Casimir bounds for a Heisenberg magnet on a tree of ten sites

Site i has spin sᵢ and spin vector Sᵢ (ħ = 1). Enclose the lowest eigenvalue E₀ of
  (a) H = 2S₁·S₂ + 2S₂·S₃ + 2S₂·S₄ + S₄·S₅ + 4S₅·S₆ + S₆·S₇ + 2S₆·S₈ + 4S₇·S₉ + 4S₈·S₁₀, with spin 1/2 on sites 1, 2, 3, 5 and 6; 5/2 on sites 4, 7, 8, 9 and 10
  (b) H = 2S₁·S₂ + 2S₂·S₃ + S₂·S₄ + 2S₄·S₅ + 2S₅·S₆ + 3S₆·S₇ + 3S₆·S₈ + 3S₇·S₉ + 3S₈·S₁₀, with all spins 1
  (c) H = S₁·S₂ + S₂·S₃ + S₂·S₄ + S₄·S₅ + S₅·S₆ + S₆·S₇ + S₆·S₈ + S₇·S₉ + S₈·S₁₀, with spin 1/2 on sites 1 and 3; 3/2 on sites 2, 4, 5, 6, 7, 8, 9 and 10
  (d) H = S₁·S₂ + S₂·S₃ + 2S₂·S₄ + 2S₄·S₅ + 2S₅·S₆ + S₆·S₇ + S₆·S₈ + S₇·S₉ + S₈·S₁₀, with all spins 1

Bounds are rounded outwards (lower ones down, upper ones up). Percentages come from the rounded numbers as printed.

(a) Giving each term its own lowest eigenvalue, E₀ ≥ −173/2. Larger blocks can do better, and the addition of angular momenta solves some of them.

If the spins of two groups of sites add up to p ≥ q, the scalar product of their spin vectors is at least −q(p + 1). Allowing stars (a site with some of its neighbours), write H as the sum of the left sides in
  S₅·S₆ ≥ −(1/2)·(3/2) = −3/4
  4S₇·S₉ ≥ −4·(5/2)·(7/2) = −35
  4S₈·S₁₀ ≥ −35
  2S₂·(S₁ + S₃ + S₄) ≥ −2·(1/2)·(9/2) = −9/2
  S₅·(S₄ + S₆) ≥ −(1/2)·4 = −2
  S₆·(S₅ + S₈) ≥ −2
  S₆·(S₅ + S₇ + S₈) ≥ −(1/2)·(13/2) = −13/4
The shared terms add up: 1 + 1 + 1 + 1 = 4 for S₅·S₆; 1 + 1 = 2 for S₆·S₈. So E₀ ≥ −165/2 = −82.5.

For an upper bound, take the state with
  S₁ + S₃ + S₄ (spin 7/2) and S₂ + S₅ (spin 1) coupled to spin 5/2 down, with scalar product −9/2 and ⟨S₁ᶻ⟩ = ⟨S₃ᶻ⟩ = −45/98, ⟨S₂ᶻ⟩ = ⟨S₅ᶻ⟩ = 5/14, ⟨S₄ᶻ⟩ = −225/98
  S₈ and S₆ + S₁₀ (spin 3) coupled to spin 1/2 down, with scalar product −10 and ⟨S₆ᶻ⟩ = −2/9, ⟨S₈ᶻ⟩ = 5/6, ⟨S₁₀ᶻ⟩ = −10/9
  the singlet S₇·S₉ = −35/4
In a group of sites at its largest spin p, Sᵢ acts as sᵢ/p times the group's spin, and an inner bond gives sᵢsⱼ. The moments follow from a rule: if spins p and q are coupled to total spin S with Sᶻ = S, the first has the mean z component [S(S+1) + p(p+1) − q(q+1)]/(2S + 2). A bond between separate factors of the state gives ⟨Sᵢᶻ⟩⟨Sⱼᶻ⟩. This gives ⟨H⟩ = 2·(−9/28) + 2·(−9/28) + 2·(−45/28) − 45/28 + 4·(5/14)·(−2/9) + 2·(−5/3) + 4·(−35/4) + 4·(−25/3) ≤ −78.0912.

Hence −82.5 ≤ E₀ ≤ −78.0912, a gap of 5.6% of the trial energy's depth below the spectrum's mean (at 0).

(b) Term by term, E₀ ≥ −42.

Allowing stars, write H as the sum of the left sides in
  S₂·(S₁ + S₃) ≥ −1·3 = −3
  S₂·(S₁ + S₃ + S₄) ≥ −1·4 = −4
  2S₅·(S₄ + S₆) ≥ −2·1·3 = −6
  3S₇·(S₆ + S₉) ≥ −3·1·3 = −9
  3S₈·(S₆ + S₁₀) ≥ −9
Here 1 + 1 = 2 for S₁·S₂, S₂·S₃. So E₀ ≥ −31.

For an upper bound, take the state with
  S₁ + S₃ (spin 2) and S₂ coupled to spin 1 up, with scalar product −3 and ⟨S₁ᶻ⟩ = ⟨S₃ᶻ⟩ = 3/4, ⟨S₂ᶻ⟩ = −1/2
  S₄ + S₆ + S₉ + S₁₀ (spin 4) and S₅ + S₇ + S₈ (spin 3) coupled to spin 1 up, with scalar product −15 and ⟨S₄ᶻ⟩ = ⟨S₆ᶻ⟩ = ⟨S₉ᶻ⟩ = ⟨S₁₀ᶻ⟩ = 5/8, ⟨S₅ᶻ⟩ = ⟨S₇ᶻ⟩ = ⟨S₈ᶻ⟩ = −1/2
This gives ⟨H⟩ = 2·(−3/2) + 2·(−3/2) + (−1/2)·(5/8) + 2·(−5/4) + 2·(−5/4) + 3·(−5/4) + 3·(−5/4) + 3·(−5/4) + 3·(−5/4) = −421/16 = −26.3125.

Hence −31 ≤ E₀ ≤ −26.3125, a gap of 18% of the trial energy's depth below the spectrum's mean (at 0).

(c) Term by term, E₀ ≥ −115/4.

Allowing stars, write H as the sum of the left sides in
  S₂·(S₁ + S₃ + S₄) ≥ −(3/2)·(7/2) = −21/4
  S₅·(S₄ + S₆) ≥ −(3/2)·4 = −6
  S₇·(S₆ + S₉) ≥ −6
  S₈·(S₆ + S₁₀) ≥ −6
So E₀ ≥ −93/4 = −23.25.

For an upper bound, take the state with
  S₃ + S₄ (spin 2) and S₂ + S₅ (spin 3) coupled to spin 1 up, with scalar product −8 and ⟨S₂ᶻ⟩ = ⟨S₅ᶻ⟩ = 1, ⟨S₃ᶻ⟩ = −1/4, ⟨S₄ᶻ⟩ = −3/4
  S₆ + S₉ (spin 3) and S₇ coupled to spin 3/2 down, with scalar product −6 and ⟨S₆ᶻ⟩ = ⟨S₉ᶻ⟩ = −6/5, ⟨S₇ᶻ⟩ = 9/10
  S₁ᶻ = −1/2, S₁₀ᶻ = −3/2, S₈ᶻ = 3/2
This gives ⟨H⟩ = −1/2 − 1 − 3 − 3 − 6/5 − 3 + (−6/5)·(3/2) − 3 + (3/2)·(−3/2) = −75/4 = −18.75.

Hence −23.25 ≤ E₀ ≤ −18.75, a gap of 24% of the trial energy's depth below the spectrum's mean (at 0).

(d) Term by term, E₀ ≥ −24.

Allowing stars, write H as the sum of the left sides in
  S₇·S₉ ≥ −1·2 = −2
  S₈·S₁₀ ≥ −2
  S₂·(S₁ + S₃ + S₄) ≥ −1·4 = −4
  S₄·(S₂ + S₅) ≥ −1·3 = −3
  S₅·(S₄ + S₆) ≥ −3
  S₆·(S₅ + S₇ + S₈) ≥ −4
Here 1 + 1 = 2 for S₂·S₄, S₄·S₅, S₅·S₆. So E₀ ≥ −18.

For an upper bound, take the state with
  S₂ + S₅ (spin 2) and S₁ + S₃ + S₄ + S₆ (spin 4) coupled to spin 2 up, with scalar product −10 and ⟨S₁ᶻ⟩ = ⟨S₃ᶻ⟩ = ⟨S₄ᶻ⟩ = ⟨S₆ᶻ⟩ = 5/6, ⟨S₂ᶻ⟩ = ⟨S₅ᶻ⟩ = −2/3
  the singlets S₇·S₉ = S₈·S₁₀ = −2
This gives ⟨H⟩ = −5/4 − 5/4 + 2·(−5/4) + 2·(−5/4) + 2·(−5/4) − 2 − 2 = −14.

Hence −18 ≤ E₀ ≤ −14, a gap of 29% of the trial energy's depth below the spectrum's mean (at 0).